Extinction rate of a population with infection, one-way infection, pair reproduction and erosion

Each site of an infinite chain is empty (0) or holds a particle (1). Strings of adjacent sites change as follows:
1 → 0 at rate 1
10 → 11 and 01 → 11 at rate 0.5 each
10 → 11 at rate 0.5
110 → 111 and 011 → 111 at rate 1 each
10 → 00 and 01 → 00 at rate 2 each
Bound the gap α above the empty state: the supremum of the rates at which the mean particle number decays exponentially from every finite start.

Bounds are rounded outwards (lower ones down, upper ones up). Percentages come from the printed bounds.

Let [w] count the occurrences of a pattern w, with * for any site, and let a prime denote the expected rate of change. Empty sites can be eliminated, as in [10] = [1] − [11]. Then
[1]′ = −3.5[1] + 4.5[11] − 2[111]
[11]′ = 1.5[1] − 5.5[11] + 1.5[1*1] + 0.5[111] + [1*11] + [11*1] − 2[1111]
[1*1]′ = 3.5[11] − 10[1*1] + 0.5[111] + 1.5[1**1] + 1.5[1*11] + [11*1] + [1**11] − [1*111] + [11**1] − [111*1]
[111]′ = 3.5[11] + 1.5[1*1] − 12[111] + 2[1*11] + 1.5[11*1] + 0.5[1111] + 2[11*11] − 2[11111]

Lower bounds. These equations need not close. It is enough to find a combination F, at least a multiple of the particle number, with F′ ≤ −γF in every finite configuration; then α ≥ γ.
- F = [1] has F′ = −3.5[1] + 4.5[11] − 2[111]. On the configurations 1, 11, 101, 111, 1001, 1011, 1101, 1111, −F′/F is 3.50, 1.25, 3.50, 1.17, 3.50, 2.00, 2.00, 1.13. In general −F′ − F = 0.5[01] + 2[010] ≥ 0, so α ≥ 1.
- F = 8[1] + [11] has F′ = −26.5[1] + 30.5[11] + 1.5[1*1] − 15.5[111] + [1*11] + [11*1] − 2[1111]. On the configurations 1, 11, 101, 111, 1001, 1011, 1101, 1111, −F′/F is 3.31, 1.32, 3.22, 1.25, 3.31, 1.86, 1.86, 1.21. In general −F′ − 1.11F = 0.01[1] + 0.11[01] + 2.5[001] + 15[010] + [0011] + [0101] ≥ 0, so α ≥ 1.11.
- F = 9[1] + 10[11] + 3[1*1] − 3[111] = 9[1] + 10[11] + 3[101] has F′ = −16.5[1] − 14.5[11] − 19.5[1*1] + 24.5[111] + 4.5[1**1] + 8.5[1*11] + 8.5[11*1] − 21.5[1111] + 3[1**11] − 3[1*111] + 3[11**1] − 6[11*11] − 3[111*1] + 6[11111]. On the configurations 1, 11, 101, 111, 1001, 1011, 1101, 1111, −F′/F is 1.83, 1.70, 2.50, 1.56, 1.58, 1.76, 1.76, 1.51. In general −F′ − 1.32F = 0.02[1] + 0.1[010] + 0.04[101] + 0.9[111] + 4.5[0001] + 10[0101] + 10[1010] + 3[00011] + 3[11000] ≥ 0, so α ≥ 1.32.

Upper bounds. Ending the process once its particles span more than 3 sites only speeds the decay. The shapes 1, 11, 101, 111 then have the generator G = [[−6.5,1.5,0,0], [6,−9.5,0,3.5], [10,0,−13,1.5], [0,6,1,−10.5]]. The vector f = (21, 44, 28, 41) has −Gf = (70.5, 148.5, 92.5, 138.5) ≤ 3.38f, so α ≤ 3.38. Widths 2, 4, 6, 9, 12 with f optimized give 4.65, 2.59, 1.90, 1.637, 1.593 (the last in 4 s).

An F with F′ ≥ −γF likewise gives α ≤ γ. Linear programs over the patterns up to each length, verified in integers, give:
length | α ≥ | α ≤ | seconds
1 | 1.00 | 3.50 | 0.2
2 | 1.11 | 1.72 | 0.2
3 | 1.34 | 1.646 | 0.2
4 | 1.40 | 1.609 | 0.2
5 | 1.45 | 1.594 | 0.4
6 | 1.501 | 1.588 | 0.8
8 | 1.557 | 1.586 | 18

So 1.557 ≤ α ≤ 1.586, a width of 1.8% of the upper bound. Counts of single sites reach 63% of the upper bound.